Blume–Capel model on the simple cubic lattice, with J₁, J₂, J₃, J₄ and D

The infinite simple cubic lattice consists of the integer points (x, y, z), with metric R² = x² + y² + z². Each site has a spin S = 0 or ±1, and H = Σ J SᵢSⱼ + Σ D Sᵢ², counting each pair once, with couplings labelled by symmetry class.

class | R² | example | pairs per site
1 | 1 | (0,0,0) to (1,0,0) | 3
2 | 2 | (0,0,0) to (1,1,0) | 6
3 | 3 | (0,0,0) to (1,1,1) | 4
4 | 4 | (0,0,0) to (2,0,0) | 3

Bound the ground-state energy per site, E₀, for (J₁, J₂, J₃, J₄, D) = (4, 2, −1, 1, −1), (3, −1, −1, 2, −1), (−6, −1, 1, −1, 1) and (20, 6, 3, 5, 6).

With spatial averages Q = ⟨S²⟩ and C = ⟨SᵢSⱼ⟩, the energy per site is E = 3J₁C₁ + 6J₂C₂ + 4J₃C₃ + 3J₄C₄ + DQ. An inequality that holds in every state of a small cluster can be averaged over all the cluster's symmetry images. That makes it a linear constraint on these moments in any configuration, periodic or not. Below, a, b, c, … are the values on a cluster's sites, in order, and brackets give the classes of their pairs. Each step adds a constraint that the last optimum violates, and minimizes E again. The steps were picked from a wider search, with the final certificate known.

For (4, 2, −1, 1, −1), E = −Q + 12C₁ + 12C₂ − 4C₃ + 3C₄. Term by term, E ≥ −32 at the moments (Q, C₁, C₂, C₃, C₄) = (1, −1, −1, 1, −1).
On the triangle a (0,0,0), b (2,0,0), c (1,1,1) [ac, bc in class 3; ab in 4], the integer N = 2c−a−b has ⟨N⟩ = 0 and ⟨N²⟩ = 6Q − 8C₃ + 2C₄, so N(N−1) ≥ 0 gives L₁ = 3Q − 4C₃ + C₄ ≥ 0. It was −2 at the last optimum; now linear programming gives E ≥ −30 at (1, −1, −1, 1/2, −1).
On the right triangle a (0,0,0), b (1,0,0), c (0,1,0) [ab, ac in 1; bc in 2], ab + ac + bc ≥ −1 in all 3³ states, so L₂ = 1 + 2C₁ + C₂ ≥ 0. It was −2; now E ≥ −18 at (1, 0, −1, 1/2, −1).
On (1,0,0), (0,1,0), (0,0,1) [all pairs in class 2], ab + ac + bc ≥ −1 in all 3³ states, so L₃ = 1 + 3C₂ ≥ 0. It was −2; now E ≥ −14 at (1, −1/3, −1/3, 1/2, −1).
On the sites of L₁, ab − ac − bc ≥ −1 in all 3³ states, so L₄ = 1 − 2C₃ + C₄ ≥ 0. It was −1; now E ≥ −12 at (1, −1/3, −1/3, 0, −1).
On (0,0,0), (1,0,0), (2,0,0) [ab, bc in 1; ac in 4], ab + ac + bc ≥ −1 in all 3³ states, so L₅ = 1 + 2C₁ + C₄ ≥ 0. It was −2/3; now E ≥ −34/3 at (1, −1/3, −1/3, 1/3, −1/3).
On a (0,0,0), b (1,0,0), c (0,1,0), d (1,1,0), e (0,0,1), add these lines, whose means follow the arrows:
  ab + ac + ae + bd + cd → 5C₁
  ad + bc + be + ce → 4C₂
  de → C₃
Over 3⁵ states the least sum is −2, so L₆ = 2 + 5C₁ + 4C₂ + C₃ ≥ 0. It was −2/3; now E ≥ −10 at (1, −1/3, −1/3, 1, 1).
The certificate is E + 10 = L₂ + L₃ + 3L₄ + 2L₆ + (1 − Q), in which no term is negative. From above, a search of periodic cells suggests S = −1 where y + z ≡ 0 mod 2; otherwise S = +1 (2-site cell). Per cell SᵢSⱼ sums to −2 over 6, −4 over 12, 8 over 8 and 6 over 6 pairs, which matches the optimum, so E₀ = −10.
Relative to the ordering energy (a uniformly random configuration’s energy minus this one’s), −2/3 + 10 = 28/3, the gap went 236%, 214%, 86%, 43%, 21%, 14%, 0, and dropping one constraint reopens it to 17% (L₃), 22% (L₄) or 14% (L₆). Dropping just L₂ costs nothing. For general couplings the multipliers are (3J₁ − 20J₃ − 30J₄)/2 on L₂, (4J₂ − J₁ − 4J₃ − 6J₄)/2 on L₃, 3J₄ on L₄, 4J₃ + 6J₄ on L₆ and −D on (1 − Q). Varying J₂ alone, the proof holds for J₂ ≥ 3/2.

For (3, −1, −1, 2, −1), E = −Q + 9C₁ − 6C₂ − 4C₃ + 6C₄. With L₁ to L₆, E ≥ −14 at (1, −1, 1, 1, 1).
On (0,0,0), (1,1,0), (0,0,1) [ac in 1; ab in 2; bc in 3], −ab + ac − bc ≥ −1 in all 3³ states, so L₇ = 1 + C₁ − C₂ − C₃ ≥ 0. It was −2; now E ≥ −13 at (1, 0, 1, 0, −1).
On (0,0,0), (2,0,0), (1,1,0) [ac, bc in 2; ab in 4], (2c−a−b)(2c−a−b−1) ≥ 0 gives L₈ = 3Q − 4C₂ + C₄ ≥ 0. It was −2; now E ≥ −54/5 at (1, −1/5, 3/5, 1/5, −3/5).
On the sites of L₈, ab − ac − bc ≥ −1 in all 3³ states, so L₉ = 1 − 2C₂ + C₄ ≥ 0. It was −4/5; now E ≥ −28/3 at (1, −1/3, 1/3, 1/3, −1/3).
On a (−1,0,0), b (1,0,0), c (0,1,0), d (0,0,1), e (0,1,1), add:
  ce + de → 2C₁
  cd − (ac + ad + bc + bd) → −3C₂
  −(ae + be) → −2C₃
  ab → C₄
Over 3⁵ states the least sum is −2, so L₁₀ = 2 + 2C₁ − 3C₂ − 2C₃ + C₄ ≥ 0. It was −2/3; now E ≥ −42/5 at (1, −1/5, 1/5, 1/5, −3/5).
On a (−1,0,0), b (0,0,0), c (1,0,0), d (0,−1,1), e (0,1,1), add:
  ab + bc → 2C₁
  −(bd + be) → −2C₂
  −(ad + ae + cd + ce) → −4C₃
  ac + de → 2C₄
Over 3⁵ states the least sum is −2, so L₁₁ = 1 + C₁ − C₂ − 2C₃ + C₄ ≥ 0. It was −2/5; now E ≥ −8 at (1, −1/3, 1/3, 0, −1/3).
The certificate is E + 8 = 3L₅ + L₉ + L₁₀ + L₁₁ + (1 − Q). Take S = +1 where x + y − z ≡ 0 mod 3; otherwise S = −1 (3-site cell). Per cell SᵢSⱼ sums to −3 over 9, 6 over 18, 0 over 12 and −3 over 9 pairs, which matches the optimum, so E₀ = −8.
Relative to the ordering energy, −2/3 + 8 = 22/3, the gap went 82%, 68%, 38%, 18%, 5.5%, 0, and dropping one constraint reopens it to 26% (L₅), 14% (L₉), 6.8% (L₁₀) or 5.5% (L₁₁). The simpler choice of S = −1 where x + y + z ≡ 0 mod 2; otherwise S = +1 (2-site cell) has moments (1, −1, 1, −1, 1), so the certificate's nonzero term is L₁₁ = 2, and it lies 2 above the lower bound.

For (−6, −1, 1, −1, 1), E = Q − 18C₁ − 6C₂ + 4C₃ − 3C₄. With L₁ to L₁₁, E ≥ −30 at (1, 1, 1, −1, 1).
On the sites of L₇, (2a−b−c)(2a−b−c−1) ≥ 0 gives L₁₂ = 3Q − 2C₁ − 2C₂ + C₃ ≥ 0. It was −2; now E ≥ −24 at (1, 1, 0, −1, 1).
On the sites of L₂, (2a−b−c)(2a−b−c−1) ≥ 0 gives L₁₃ = 3Q − 4C₁ + C₂ ≥ 0. It was −1; now E ≥ −22 at (1, 1, 1, 1, 1).
The certificate is E + 22 = 4L₁₂ + 2L₁₃ + 17(1 − Q) + 2(1 − C₁) + 3(1 − C₄). Take S = −1 everywhere. Per cell SᵢSⱼ sums to 3 over 3, 6 over 6, 4 over 4 and 3 over 3 pairs, which matches the optimum, so E₀ = −22.
Relative to the ordering energy, 2/3 + 22 = 68/3, the gap went 35%, 8.8%, 0, and dropping one constraint reopens it to 35% (L₁₂) or 8.8% (L₁₃). As C₃ = 1 + L₁₂ + 2L₁₃ + 9(1 − Q) − 10(1 − C₁), and C₃ ≤ 1 always, any configuration within ε of E₀ has 1 − 5ε ≤ C₃ ≤ 1.

For (20, 6, 3, 5, 6), E = 6Q + 60C₁ + 36C₂ + 12C₃ + 15C₄. With L₁ to L₁₃, E ≥ −35 at (2/21, 0, −2/7, −6/7, −1).
On (0,0,0), (1,1,0) [in class 2], a² + b² + 2ab ≥ 0 in all 3² states, so L₁₄ = Q + C₂ ≥ 0. It was −4/21; now E ≥ −69/2 at (1/4, 0, −1/4, −1, −1).
On the sites of L₁, ab + ac + bc ≥ −1 in all 3³ states, so L₁₅ = 1 + 2C₃ + C₄ ≥ 0. It was −2; now E ≥ −89/3 at (1/3, −1/9, −1/3, −1/9, −7/9).
On the cube a (0,0,0), b (1,0,0), c (0,1,0), d (1,1,0), e (0,0,1), f (1,0,1), g (0,1,1), k (1,1,1), add:
  a² + b² + c² + d² + e² + f² + g² + k² → 8Q
  2(ab + ac + ae + bd + bf + cd + cg + dk + ef + eg + fk + gk) → 24C₁
  2(ad + af + ag + bc + be + bk + ce + ck + df + dg + ek + fg) → 24C₂
  2(ak + bg + cf + de) → 8C₃
Over 3⁸ states the least sum is 0, so L₁₆ = Q + 3C₁ + 3C₂ + C₃ ≥ 0. It was −10/9; now E ≥ −21 at (1, 0, −1/3, 0, −1).
On a (0,0,−1), b (0,−1,0), c (−1,0,0), d (0,0,0), e (1,0,0), f (−1,1,0), g (0,1,0), k (1,1,0), l (0,0,1), add:
  2d² → 2Q
  2(ad + cd + de + dg + dl) + cf + ek + fg + gk → 14C₁
  2(df + dk) + ac + ae + ag + cg + cl + eg + el + gl → 12C₂
  af + ak + fl + kl → 4C₃
  2fk + al + ce → 4C₄
  ck + ef − (bf + bk) → 0, in a further class 5, with R² = 5
Over 3⁹ states the least sum is −4, so L₁₇ = 2 + Q + 7C₁ + 6C₂ + 2C₃ + 2C₄ ≥ 0. It was −1; now E ≥ −19 at (1, −1/3, −1/15, 1/5, −1/3).
The certificate is E + 19 = 11L₅ + 8L₁₆ + 2L₁₇ + 4(1 − Q). Take S = −1 where x + 2y − z ≡ 0, 1 mod 4; otherwise S = +1 (4-site cell). Per cell SᵢSⱼ sums to −4 over 12, 0 over 24, 0 over 16 and −4 over 12 pairs, and the moments are (1, −1/3, 0, 0, −1/3), so E₀ = −19.
Relative to the ordering energy, 4 + 19 = 23, the gap went 70%, 67%, 46%, 8.7%, 0, and dropping one constraint reopens it to 21% (L₅), 15% (L₁₆) or 8.7% (L₁₇). The simpler choice of S = −1 where x + y + z ≡ 0 mod 2; otherwise S = +1 (2-site cell) has moments (1, −1, 1, −1, 1), so the certificate's nonzero term is L₁₇ = 2, and it lies 2·2 = 4 above the lower bound.

The searches whose results were kept took 0.6 s.